Two-sided bounds on the ionization energies of sulfamide

Sulfamide, H₄N₂O₂S, has the SMILES NS(N)(=O)=O, whose order numbers its heavy atoms. The conformer taken has these (x, y, z) in Å and their images under (x, y) → (−x, −y): N1 (−1.12, −0.55, 0.53), S2 (0, 0, −0.55), O4 (0.67, −1.06, −1.27), H on N1 (−2.03, −0.62, 0.07), H on N1 (−0.85, −1.44, 0.95). Ĥ is the Coulomb Hamiltonian of 8 electrons (42 more are frozen) in 8 orbitals: 12a² 11b² 13a² 12b² of Hartree–Fock (RHF) in cc-pVDZ, and the span of their 4 most occupied MP2 natural virtuals. Its rounded integrals define a finite-basis problem, not the continuum one. Energies are in eV, with totals counted from E(RHF) = −658.402 Eh. The Fock levels are 12a −13.75, 11b −12.90, 13a −12.79, 12b −11.97, 13b 14.12, 14a 18.99, 14b 20.31 and 15a 24.00. Percentages are uncertified weights of vectors in excitations i → a of the RHF determinant (only the largest are listed).

ψ is the lowest of 900 ¹A states (in C₂). Bound the vertical ionization energies I₁ ≤ I₂ ≤ …, counted within each symmetry, to ²B and ²A states of H₄N₂O₂S⁺ in the same orbitals, with trial spaces of up to n + 1 holes and n particles (1h, 2h1p, …) and sharp floors under higher levels. Bounds are rounded outwards. Widths are taken from the printed bounds; other table entries, intermediate steps and diagnostics use unrounded values.

As exceptions, the intervals for I + ε and comparisons between bounds come from the printed numbers. In the tables, the Ritz value θ₁ is an upper bound, and so is rounded up.

A converged Temple bound fixes ψ's energy at −1.3646. Counted from there, Ritz values θ_j are upper bounds on I_j. Let W be the Gram matrix of their residuals, with W₁₁ = σ₁². Let β_m be level m + 1, rounded down after an untimed diagonalization and proved by a Cholesky factorization, so that I_(m+1) ≥ β_m. If θ_m < β_m, the eigenvalues of the m×m matrix θ_j δ_jk − W_jk/√((β_m − θ_j)(β_m − θ_k)) are lower bounds on I₁ to I_m (Lehmann; Temple for m = 1).

²B has 1176 states, beginning with 89% 12b hole, 87% 11b hole, 37% 11b² → 13b and 42% 12b² → 13b, and β₁ = 12.09, β₂ = 27.35 and β₃ = 27.75. The bare 12b hole has θ = 11.971 + 1.365, and 18% of its variance is from 2h1p terms; its largest part is 10% 12a 11b 12b → 14a 14b. At 4h3p, θ₁ = 11.862, θ₂ = 12.102, W₁₁ = 1.185, W₂₂ = 1.034 and |W₁₂| = 0.2754. Temple gives I₁ ≥ 11.862 − 1.185/(12.09 − 11.862) > 6.65. For m = 2 the diagonal is 11.862 − 1.185/15.488 = 11.79 and 12.102 − 1.034/15.248 = 12.03, and the coupling 0.2754/√(15.488×15.248) = 0.0179, so I₁ ≥ 11.78 and I₂ ≥ 12.03.
space | size | ms | θ₁ | σ₁ | I₁ ≥ (m = 1) | I₁ ≥ (m = 2) | I₁ ≥ (m = 3) | I₂ without β₁
1h | 2 | 2 | 13.34 | 8.27 | – | 7.66 | – | [8.47, 14.27]
2h1p | 34 | 2 | 12.76 | 6.61 | – | 9.16 | – | [9.97, 13.06]
3h2p | 206 | 3 | 11.89 | 1.72 | −2.75 | 11.68 | −353 | [11.82, 12.16]
4h3p | 588 | 18 | 11.863 | 1.09 | 6.657 | 11.784 | 11.785 | [12.036, 12.102]
5h4p | 970 | 81 | 11.8504 | 0.174 | 11.7237 | 11.8484 | 11.8484 | [12.0875, 12.0917]
6h5p | 1142 | 130 | 11.8502 | 0.0740 | 11.8273 | 11.8498 | 11.8498 | [12.0909, 12.0912]
At 3h2p, m = 2 is 70 times as tight as Temple.

²A has 1176 states, beginning with 69% 13a hole, 69% 12a hole, 37% 11b 13a → 13b and 41% 12a 11b → 13b, and β₁ = 13.15, β₂ = 28.18 and β₃ = 29.00. The bare 13a hole has θ = 12.791 + 1.365, and 21% of its variance is from 2h1p terms; its largest part is 9.8% 12a 11b 13a → 14a 14b. At 3h2p, Temple gives I₁ ≥ 12.418 − 2.183²/(13.15 − 12.418) ≈ 5.90.
space | size | ms | θ₁ | σ₁ | I₁ ≥ (m = 1) | I₁ ≥ (m = 2) | I₁ ≥ (m = 3) | I₂ without β₁
1h | 2 | 2 | 14.16 | 8.45 | – | 8.07 | – | [9.42, 15.12]
2h1p | 34 | 2 | 13.24 | 6.69 | – | 9.86 | – | [10.42, 14.30]
3h2p | 206 | 4 | 12.42 | 2.18 | 5.90 | 12.10 | −9.90 | [12.95, 13.20]
4h3p | 588 | 21 | 12.367 | 0.970 | 11.166 | 12.306 | 12.309 | [13.068, 13.167]
5h4p | 970 | 92 | 12.3572 | 0.250 | 12.2780 | 12.3531 | 12.3533 | [13.1478, 13.1507]
6h5p | 1142 | 150 | 12.3567 | 0.0559 | 12.3527 | 12.3564 | 12.3564 | [13.1498, 13.1504]
At 4h3p, m = 3 is 21 times as tight as Temple. At 3h2p, m = 3 is 3.4 times looser than Temple.

The best bounds, including those from β, compare with Koopmans' theorem (ε is the Fock level, as rounded) as follows, for the distinct tabulated levels enclosed to within 2 eV:
state | largest part | I | width/I | Koopmans' −ε | I + ε
1 ²B | 89% 12b hole | [11.8498, 11.8502] | 0.0034% | 11.97 | [−0.1202, −0.1198]
2 ²B | 87% 11b hole | [12.0909, 12.0912] | 0.0025% | 12.90 | [−0.8091, −0.8088]
1 ²A | 69% 13a hole | [12.3564, 12.3567] | 0.0024% | 12.79 | [−0.4336, −0.4333]
2 ²A | 69% 12a hole | [13.15, 13.1504] | 0.0030% | 13.75 | [−0.6000, −0.5996]

So 2 ²B lies at least 0.2652 eV below 1 ²A, against Koopmans' order.